Zero-point isotope shift between ²⁴Mg¹²C⁺ and ²⁶Mg¹²C⁺

The ⁴Σ⁻ state of ²⁴Mg¹²C⁺, not rotating and with electron spin ignored, is modelled in cm⁻¹ on the whole line by

H = −7.60858 d²/dx² + V, V = 14060y² + 2400y³ − 1300y⁴ − 2600y⁵, y = 1 − e⁻ˣ < 1.

Here x = 1.9(r − 1.982) for a bond length r in Å, and the reduced mass 7.99834 u gives the kinetic coefficient K = 7.60858. V was fitted to CCSD(T)/def2-TZVPP energies from 1.72 to 2.54 Å (rms error 10 cm⁻¹ about its unrounded minimum) and made to keep a single well outside that range; the rounded numbers define H.

For ²⁶Mg¹²C⁺ (reduced mass 8.20879 u) V is the same and K = 7.41352. With E(K) the lowest eigenvalue, bound Δ = E(7.60858) − E(7.41352), and the rms spread of r in ²⁴Mg¹²C⁺. All claims are about this model, not about experiment.

Bounds, including derived ones and any figure marked "at least", are rounded outwards (lower ones down, upper ones up). Percentages of Δ come from the printed bounds, and ⟨V⟩ is the printed upper bound less the kinetic energy.

Sturm's theorem gives V ≥ 12560y², a Morse curve, so at each K used below

E(K) ≥ √(12560K) − K/4.

This is 307.2 for ²⁴Mg¹²C⁺ and 303.2 for ²⁶Mg¹²C⁺. The state exp(−px − be⁻ˣ) has kinetic energy Kp/2. For ²⁴Mg¹²C⁺, p = 42.42 and b = 42.8 give 161.3780 and ⟨V⟩ ≈ 163.5006, so E ≤ 324.8786, with energy variance 48.33. For ²⁶Mg¹²C⁺, p = 43.02 and b = 43.4 give 159.4648 and ⟨V⟩ ≈ 161.2500, so E ≤ 320.7148, with energy variance 47.33. From V ≥ 12500y², the next levels are at least 908 and 896.5. Temple's inequality subtracts 48.33/583.12 and 47.33/575.79, leaving the lower bounds 324.7956 and 320.6324.

Subtracting gives −14 ≤ Δ ≤ 22 with the Morse bound, which does not even fix the sign. But H is linear in K, so E(K) is concave, and the slope Δ/0.19506 lies between those of chords reaching a distance h further out on either side, to fictitious masses. Errors in E are then multiplied by 0.19506/h, while curvature costs more as h grows. With h = 4, the Morse formula gives E(11.60858) ≥ 378.9 and E(3.41352) ≥ 206.2, so

(378.9 − 324.8786)/4 ≤ Δ/0.19506 ≤ (320.7148 − 206.2)/4, or 2.6 ≤ Δ ≤ 5.6.

The table repeats this with three grades of bound on E, each also calculated at the fictitious masses. The last multiplies the trial state by a sextic in y (6 ms per mass), which gives [324.8549719, 324.8549755] and [320.6915479, 320.6915513] for the two real ones.

Δ from | Morse | Temple | Temple, 7 functions
subtraction | [−14, 22] | [4.08, 4.25] | [4.1634206, 4.1634276]
h = 4 | [2.6, 5.6] | [3.6, 5.1] | [3.6, 5.1]
h = 1 | [0.3, 7.6] | [3.98, 4.36] | [4.00, 4.35]
h = 0.3 | [−8, 16] | [4.03, 4.29] | [4.09, 4.24]
h = 0.07 | [−46, 53] | [3.89, 4.43] | [4.126, 4.202]
h = 0.01 | [−341, 346] | [2.4, 5.8] | [4.134, 4.193]

With the Morse bound, chords at h = 4 narrow the width from 865% of Δ to 72%. With Temple's, subtraction (4.1% of Δ) beats the best chords (6.2%, at h = 0.3). With 7 functions, subtraction (0.00017% of Δ) beats the best chords (1.4%, at h = 0.01). The table's best ends give 4.1634206 ≤ Δ ≤ 4.1634276 cm⁻¹. The harmonic rule √14060·(√7.60858 − √7.41352) = 4.21978 is too high by at least 0.056; less the Morse term 0.19506/4 it is 4.17102, too high by at least 0.0075.

The slope dE/dK is ⟨−d²/dx²⟩. Chords to K = 7.60858 ± 0.008, with 11 functions, put it between 21.1991 and 21.2105, so Heisenberg's inequality gives Var x ≥ 1/(4·21.2105). In the other direction, the sum rule Σₙ(Eₙ − E₀)|x₀ₙ|² = 7.60858 gives Var x ≤ 7.60858/(E₁ − E₀). From V ≥ 12560y², E₂ ≥ 1498, and Lehmann's method with 10 functions proves E₁ − E₀ ≥ 639.864. Dividing by the scale 1.9 Å⁻¹, the rms spread of r in ²⁴Mg¹²C⁺ lies in [5.714, 5.740] pm. A grid solution has 5.727 pm, with 0.87% of the sum rule beyond n = 1 (both uncertified). The harmonic value 5.6762 pm is too low by at least 0.037 pm.

Gaps and ratios use the printed bounds unless stated. Intermediate decimals and uncertified values are each rounded from full precision, but the Morse term is subtracted from the harmonic rule as printed.